Casimir bounds for spins 3/2 on a 16-site fragment of the triangular lattice

All 16 sites have spin s = 3/2. H = Σ J Sᵢ·Sⱼ over 31 bonds:
J = 1 on 1–2, 1–5, 2–3, 2–5, 2–6, 3–4, 3–6, 3–7, 4–7, 5–6, 5–8, 6–7, 6–8, 6–9, 7–9, 8–9, 8–10, 8–11, 9–11, 9–12, 10–11, 10–13, 10–14, 11–12, 11–14, 11–15, 12–15, 12–16, 13–14, 14–15, 15–16
Bound E₀, the lowest of its 4.3×10⁹ energies, by splitting H into solvable pieces.

Bounds are rounded outwards (lower ones down, upper ones up). Gaps, the slack and its shares come from the printed numbers.

If H is a sum of pieces, E₀ is at least the sum of their lowest eigenvalues. S(A) sums the spins on the sites A, so S(A)² = Σ s(s+1) + 2Σ Sᵢ·Sⱼ. Two such spins of sizes a and b, coupled to c (written a ⊗ b → c), have S(A)·S(B) = [c(c+1) − a(a+1) − b(b+1)]/2. Images are under the 4 symmetries generated by (1 4)(2 3)(5 7)(8 9)(10 12)(13 16)(14 15) and (1 13)(2 14)(3 15)(4 16)(5 10)(6 11)(7 12).

Minimizing each bond, E₀ ≥ −31×(3/2)×(3/2 + 1) = −116.25. That would need S₆·S(2,3,5,7,8,9) = −6×3.75 = −22.5, below its minimum −15.

A star is a site with some of its neighbours. A linear program shares the couplings among stars:
  0.5 S₆·S(2,3,5,7,8,9) ≥ −0.5×(3/2)×(9 + 1) = −7.5; likewise S₁₁·S(8,9,10,12,14,15)
  0.5 S₈·S(5,6,9,10,11) ≥ −0.5×(3/2)×(15/2 + 1) = −6.375; likewise S₉·S(6,7,8,11,12)
  0.5 S₂·S(1,3,5,6) ≥ −0.5×(3/2)×(6 + 1) = −5.25; likewise S₃·S(2,4,6,7), S₁₄·S(10,11,13,15) and S₁₅·S(11,12,14,16)
  0.5 S₅·S(1,2,6,8) ≥ −0.5×(3/2)×(6 + 1) = −5.25; likewise S₇·S(3,4,6,9), S₁₀·S(8,11,13,14) and S₁₂·S(9,11,15,16)
  0.5 S₁·S(2,5) ≥ −0.5×(3/2)×(3 + 1) = −3; likewise S₄·S(3,7), S₁₃·S(10,14) and S₁₆·S(12,15)
Pairs in several pieces get their full J: 2×0.5 = 1 on 1–2, 1–5, 2–3, 2–5, 2–6, 5–6, 5–8, 6–8, 8–9 (and pairs equivalent by symmetry). So E₀ ≥ −2×7.5 − 2×6.375 − 4×5.25 − 4×5.25 − 4×3 = −81.75. No weights do better: ⟨Sᵢ·Sⱼ⟩ = −3 on 1–2, 1–5, 2–3, 5–6; −2.25 on 2–5, 2–6, 5–8, 6–8; −3.75 on 8–9 (and images) obeys all such inequalities at this energy. But it makes S(1,2,5)² = 11.25 + 2×(−2×3 − 2.25) = −5.25, below its minimum 0.75.

Adding triangles:
  0.5 S(1,2,5)² ≥ 0.5×(1/2)×(3/2) = 0.375; likewise S(3,4,7)², S(10,13,14)² and S(12,15,16)²
  0.5 S(2,3,6)² ≥ 0.5×(1/2)×(3/2) = 0.375; likewise S(11,14,15)²
  0.5 S(5,6,8)² ≥ 0.5×(1/2)×(3/2) = 0.375; likewise S(6,7,9)², S(8,10,11)² and S(9,11,12)²
  S₈·S₉ ≥ −(3/2)×(3/2 + 1) = −3.75
Subtract the squares' s(s+1) terms, 15×3.75 = 56.25. So E₀ ≥ 4×0.375 + 2×0.375 + 4×0.375 − 3.75 − 56.25 = −56.25. Bicliques such as S(1,6)·S(2,5) gain nothing.

S(A)², S(B)² and S(A)·S(B) commute, so mixed pieces are solvable too, bonded or not:
  0.5 S₈·S(5,6,9,10,11) + 0.11 S(5,6,9,10,11)² is least at 3/2 ⊗ 5/2 → 1: 0.5×(−5.25) + 0.11×8.75 = −1.6625 [2 images]
  0.5 S₂·S(1,3,5,6) + 0.142 S(1,3,5,6)² is least at 3/2 ⊗ 2 → 1/2: 0.5×(−4.5) + 0.142×6 = −1.398 [4 images]
  0.5 S₅·S(1,2,6,8) + 0.124 S(1,2,6,8)² is least at 3/2 ⊗ 3 → 3/2: 0.5×(−6) + 0.124×12 = −1.512 [4 images]
  −0.11 S(5,6)·S(9,10,11) + 0.13 S(5,6)² + 0.01 S(9,10,11)² is least at 0 ⊗ 1/2 → 1/2: −0.11×0 + 0.13×0 + 0.01×0.75 = 0.0075 [4 images]
  −0.248 S(1,2)·S(6,8) + 0.126 S(1,2)² + 0.061 S(6,8)² is least at 2 ⊗ 3 → 5: −0.248×6 + 0.126×6 + 0.061×12 = 0 [4 images]
  −0.284 S(1,5)·S(3,6) + 0.108 S(1,5)² + 0.108 S(3,6)² is least at 0 ⊗ 0 → 0: −0.284×0 + 0.108×0 + 0.108×0 = 0 [4 images]
  −0.13 S₅·S₉ ≥ −0.13×(3/2)×(3/2) = −0.2925; likewise S₇·S₈, S₈·S₁₂ and S₉·S₁₀
Pairs in several pieces get their full J: 0.5 + 0.252 + 0.248 = 1 on 1–2; 0.284 − 0.284 = 0 on 1–3, 2–7; 0.5 + 0.284 + 0.216 = 1 on 1–5; 0.284 + 0.248 − 0.248 − 0.284 = 0 on 1–6; 0.248 − 0.248 = 0 on 1–8, 2–8; 2×0.5 = 1 on 2–3, 2–5, 5–8, 8–9; 0.5 + 0.284 + 0.248 + 0.216 − 0.248 = 1 on 2–6; 0.5 + 0.284 + 0.26 + 0.22 + 0.02 − 0.284 = 1 on 5–6; 0.22 + 0.02 − 0.11 − 0.13 = 0 on 5–9; 0.22 − 2×0.11 = 0 on 5–10, 5–11; 0.5 + 0.248 + 0.22 + 0.122 + 0.02 − 0.11 = 1 on 6–8; 2×0.22 − 4×0.11 = 0 on 6–11 (and pairs equivalent by symmetry). Subtract the squares' s(s+1) terms, 9.74×3.75 = 36.525. So E₀ ≥ −2×1.6625 − 4×1.398 − 4×1.512 + 4×0.0075 − 4×0.2925 − 36.525 = −52.63.

Any state's mean energy bounds E₀ from above. A collinear state with 2, 4, 6, 8, 11, 12, 13 down frustrates 1–5, 2–6, 3–7, 6–8, 7–9, 8–11, 10–14, 11–12, 14–15, 15–16 and gives −21×2.25 + 10×2.25 = −24.75. In a coupled state Sᵢ acts as gᵢS(A) (projection theorem), with g = 1 at first. Joining A to B adds the energy K times the product S(A)·S(B), where K = Σ J gᵢgⱼ over the bonds between them:
  Align S(4,6) to 3: g = 1/2.
  Align S(9,10) to 3: g = 1/2.
  Align S(11,13,16) to 9/2: g = 1/3.
  Align S(12,14) to 3: g = 1/2.
  S₁ with S₂, 3/2 ⊗ 3/2 → 1: product (2 − 3.75 − 3.75)/2 = −2.75, K = 1, energy −2.75; g scales by 1/2 and 1/2.
  S(1,2) with S₅, 1 ⊗ 3/2 → 1/2: product (0.75 − 2 − 3.75)/2 = −2.5, K = 2×1×(1/2) = 1, energy −2.5; g scales by (2 − 2.5)/0.75 = −2/3 and 5/3.
  S(1,2,5) with S₈, 1/2 ⊗ 3/2 → 1: product (2 − 0.75 − 3.75)/2 = −1.25, K = 1×(5/3) = 5/3, energy −25/12; g scales by (0.75 − 1.25)/2 = −1/4 and 5/4.
  S(11,13,16) with S(12,14), 9/2 ⊗ 3 → 7/2: product (15.75 − 24.75 − 12)/2 = −10.5, K = 4×1×(1/3)×(1/2) = 2/3, energy −7; g scales by (24.75 − 10.5)/15.75 = 19/21 and 2/21.
  S(11,12,13,14,16) with S₁₅, 7/2 ⊗ 3/2 → 2: product (6 − 15.75 − 3.75)/2 = −6.75, K = 2×1×(19/63) + 2×1×(1/21) = 44/63, energy −33/7; g scales by (15.75 − 6.75)/6 = 3/2 and −1/2.
  S(9,10) with S(11…16), 3 ⊗ 2 → 1: product (2 − 12 − 6)/2 = −8, K = 3×1×(19/42)×(1/2) + 2×1×(1/14)×(1/2) = 0.75, energy −6; g scales by (12 − 8)/2 = 2 and −1.
  S₃ with S(4,6), 3/2 ⊗ 3 → 3/2: product (3.75 − 3.75 − 12)/2 = −6, K = 2×1×(1/2) = 1, energy −6; g scales by (3.75 − 6)/3.75 = −3/5 and 8/5.
  S(3,4,6) with S(9…16), 3/2 ⊗ 1 → 5/2: product (8.75 − 3.75 − 2)/2 = 1.5, K = 1×(4/5) = 0.8, energy 1.2; g scales by (3.75 + 1.5)/8.75 = 3/5 and 2/5.
  S(1,2,5,8) with S₇, 1 ⊗ 3/2 → 5/2: product (8.75 − 2 − 3.75)/2 = 1.5, K = 0, energy 0; g scales by (2 + 1.5)/8.75 = 2/5 and 3/5.
  S(1,2,5,7,8) with S(3,4,6,9…16), 5/2 ⊗ 5/2 → 0: product (0 − 8.75 − 8.75)/2 = −8.75, K = 2818/2625, energy −1409/150.
So E₀ ≤ −2.75 − 2.5 − 25/12 − 7 − 33/7 − 2×6 + 1.2 − 1409/150 < −39.240, with S = 0.

method | certified E₀ | relative gap to −44.914
31 bonds | ≥ −116.250 | 159%
+ 258 stars | ≥ −81.750 | 82%
+ 16 triangles | ≥ −56.250 | 25%
+ 17 bicliques | ≥ −56.250 | 25%
26 pieces as above | ≥ −52.630 | 17%
best mixed pieces found on pairs, ≤ 6 connected sites, stars or bicliques (1 s) | ≥ −50.799 | 13%
SDP, ⟨O†O⟩ ≥ 0 for O linear in the spins (36 moments, <0.1 s) | ≥ −59.112 | 32%
SDP, O quadratic (1920 moments, 5 s) | ≥ −46.691 | 4.0%
collinear | ≤ −24.750 | 45%
coupled | ≤ −39.240 | 13%
matrix-product state (80 multiplets kept, S = 1, 7 s) | ≤ −44.914 | 0

Uncertified ⟨Sᵢ·Sⱼ⟩, averaged over images, in the matrix-product state (coupled state in brackets): −2.06 (−2.38) on 1–2, −1.92 (−1.83) on 1–5, −1.55 (−0.11) on 2–3, −0.62 (0.01) on 2–5, −1.32 (−1.73) on 2–6, −1.71 (−1.34) on 5–6, −1.73 (−1.55) on 5–8, −0.48 (−0.48) on 6–8, −2.46 (−1.75) on 8–9. The last split's slack, −44.914 + 52.63 = 7.716, divides among its pieces by how far their means in that state (from unrounded correlations) exceed their minima:
piece | mean | minimum | share with images
−0.284 S(1,5)·S(3,6) + 0.108 S(1,5)² + 0.108 S(3,6)² | 0.51 | 0 | 26%
−0.248 S(1,2)·S(6,8) + 0.126 S(1,2)² + 0.061 S(6,8)² | 0.37 | 0 | 19%
−0.11 S(5,6)·S(9,10,11) + 0.13 S(5,6)² + 0.01 S(9,10,11)² | 0.36 | 0.0075 | 18%
0.5 S₂·S(1,3,5,6) + 0.142 S(1,3,5,6)² | −1.15 | −1.398 | 13%
0.5 S₅·S(1,2,6,8) + 0.124 S(1,2,6,8)² | −1.305 | −1.512 | 11%
0.5 S₈·S(5,6,9,10,11) + 0.11 S(5,6,9,10,11)² | −1.32 | −1.6625 | 9%
−0.13 S₅·S₉ | −0.216 | −0.2925 | 4%